Sums of squares for a spin-½ chain with XZX, XZ and ZX terms

Each site n ∈ ℤ has a spin ½, with Pauli matrices Xₙ, Yₙ, Zₙ, and

H = Σₙ [−XₙZₙ₊₁Xₙ₊₂ − 0.5 (XₙZₙ₊₁ + ZₙXₙ₊₁)].

Bound the ground-state energy per site, e, by writing H as a constant plus squares.

Bounds are rounded outwards (lower ones down, upper ones up), but values after ≈ are rounded to the nearest. Gaps come from the printed numbers.

Term by term, e ≥ −2. Anticommuting terms do better, with a term shared among its translates where that helps: (−0.25X₁Z₂ − 0.25X₂Z₃)² = 0.125 and (−X₁Z₂X₃ − 0.5Z₃X₄)² = 1.25, so e ≥ −√0.125 − √1.25 ≥ −1.472.

A square A†A has a nonnegative mean, and a Pauli string's lies in [−1, 1]. Write ≃ for equality once summed over translates.
A = 3 − X₁Z₂ − Z₄X₅ − 2X₂Z₃X₄ has A†A = 15 − 6X₁Z₂ − 6Z₄X₅ − 12X₂Z₃X₄ + 2X₁Z₂Z₄X₅ ≃ 15 − 6X₁Z₂ − 6Z₁X₂ − 12X₁Z₂X₃ + 2X₁Z₂Z₄X₅.
The summand of H is then ≃ (1/12) A†A − 5/4 − (1/6) X₁Z₂Z₄X₅, so e ≥ −5/4 − 1/6 = −17/12 ≈ −1.4167.

A better choice:
B = 12 − X₂ − 8X₁Z₂ − 9X₂Z₃X₄ has B†B = 290 − 24X₂ − 192X₁Z₂ + 18Z₃X₄ − 216X₂Z₃X₄ ≃ 290 − 24X₁ − 192X₁Z₂ + 18Z₁X₂ − 216X₁Z₂X₃.
C = 12 − X₂ − 3Z₂X₃ − 6Z₃X₄ − 8X₁Z₂X₃ has C†C = 254 + 48X₁ − 24X₂ − 72Z₂X₃ − 144Z₃X₄ − 192X₁Z₂X₃ + 12X₂Z₃X₄ ≃ 254 + 24X₁ − 216Z₁X₂ − 180X₁Z₂X₃.
The summand of H is then ≃ (1/396) B†B + (1/396) C†C − 136/99 − (1/66) X₁Z₂, so e ≥ −136/99 − 1/66 = −25/18 ≈ −1.3889.

A better choice:
D = 3X₂ − 4Z₂ + 7X₃ + 7iX₁Y₂ − 10X₁Z₂ + 5X₁X₃ + 2iY₁X₃ has D†D = 252 + 150X₁ − 20Z₁ − 140X₂ − 56X₁X₂ − 42X₁Z₂ + 42X₂X₃ − 156Z₂X₃ + 30X₁X₂X₃ − 180X₁Z₂X₃ + 40Z₁Z₂X₃ ≃ 252 + 10X₁ − 20Z₁ − 14X₁X₂ − 42X₁Z₂ − 156Z₁X₂ + 30X₁X₂X₃ − 180X₁Z₂X₃ + 40Z₁Z₂X₃.
E = 4 − 2iY₂ + 6X₃ + 6iX₁Y₂ − 10X₁Z₂ + 2X₁X₃ − 3X₁Z₂X₃ has E†E = 205 − 120X₂ − 12Z₂ + 108X₃ + 40X₁X₂ − 116X₁Z₂ − 36X₂X₃ − 40Z₂X₃ + 16X₁X₃ + 12X₁X₂X₃ − 144X₁Z₂X₃ ≃ 205 − 12X₁ − 12Z₁ + 4X₁X₂ − 116X₁Z₂ − 40Z₁X₂ + 16X₁X₃ + 12X₁X₂X₃ − 144X₁Z₂X₃.
F = 2 + 10X₂ − 2iY₂ + 5Z₂ − X₃ + 6iX₁Y₂ − 9Z₃X₄ − 5X₁X₃ − X₁Z₂X₃ has F†F = 277 − 14X₁ + 20X₂ + 70Z₂ − 4X₃ + 60X₁X₂ − 118X₁Z₂ − 32X₂X₃ − 10Z₂X₃ − 36Z₃X₄ − 30X₁X₃ − 96X₁X₂X₃ − 54X₁Z₂X₃ − 180X₂Z₃X₄ − 90Z₂Z₃X₄ ≃ 277 + 2X₁ + 70Z₁ + 28X₁X₂ − 118X₁Z₂ − 46Z₁X₂ − 30X₁X₃ − 96X₁X₂X₃ − 234X₁Z₂X₃ − 90Z₁Z₂X₃.
The summand of H is then ≃ 0.00228 D†D + 0.00244 E†E + 0.00102 F†F − 1.3573 + 0.00444 X₁ + 0.00348 Z₁ − 0.0064 X₁X₂ − 0.00084 X₁Z₂ + 0.0002 Z₁X₂ − 0.00844 X₁X₃ + 0.00024 X₁X₂X₃ + 0.00044 X₁Z₂X₃ + 0.0006 Z₁Z₂X₃, so e ≥ −1.38238, after subtracting the sizes of the leftover strings.

Matrix-product states of bond dimension χ give e ≤ −1.33720 (χ = 2) and −1.337300 (χ = 4 to 32). From its unrounded means, the best has ⟨D†D⟩ = 2.8, ⟨E†E⟩ = 2.06 and ⟨F†F⟩ = 8.36. With their weights these contribute 0.0064 + 0.0050 + 0.0085 = 0.0199 to its excess of about 0.0451 over −1.38238, and the leftover strings the rest. The best product state found has −1.000000, which puts the correlation energy at about 0.337300. Gaps to −1.337300 below are fractions of that.

A semidefinite program finds the best squares built from all strings, of limited length, in a window of sites, with leftover terms of H bounded by their size:

most factors | most sites spanned | window | strings | e ≥ | gap | time
1 | 1 | 4 | 13 | −2 | 196% | 0.02 s
1 | 1 | 12 | 37 | −2 | 196% | 0.03 s
2 | 2 | 4 | 40 | −1.3430 | 1.7% | 0.04 s
2 | 2 | 10 | 112 | −1.33829 | 0.29% | 0.4 s
2 | 3 | 6 | 100 | −1.337335 | 0.010% | 0.2 s
3 | 3 | 4 | 112 | −1.33813 | 0.25% | 0.2 s
3 | 3 | 6 | 208 | −1.337329 | 0.0086% | 2 s
2 | 3 | 10 | 184 | −1.337315 | 0.0044% | 2 s

So −1.337315 ≤ e ≤ −1.337300. The lower bound comes from the row (2, 3, 10), by a separate certificate that is not printed. The row (2, 3, 6) falls from −1.337335 to −1.337359 when the squares may not use XₙXₙ₊₂ anywhere, −1.337357 without Zₙ, −1.337347 without Xₙ, −1.337346 without YₙXₙ₊₁ and −1.337346 without XₙYₙ₊₁. Dropping ZₙXₙ₊₁, XₙZₙ₊₁ or Yₙ alone costs at most 0.000011. Other strings, which it uses no more than these, were not tested.

uncertified mean | best row's optimum | trial state
XₙZₙ₊₁Xₙ₊₂ | 0.824 | 0.824
XₙZₙ₊₁ | 0.513 | 0.513
ZₙXₙ₊₁ | 0.513 | 0.513
Xₙ | 0.508 | 0.508
Zₙ | 0.300 | 0.300
XₙXₙ₊₁ | 0.142 | 0.142
XₙXₙ₊₂ | 0.287 | 0.286
XₙXₙ₊₁Xₙ₊₂ | 0.027 | 0.027
ZₙZₙ₊₁Xₙ₊₂ | 0.071 | 0.071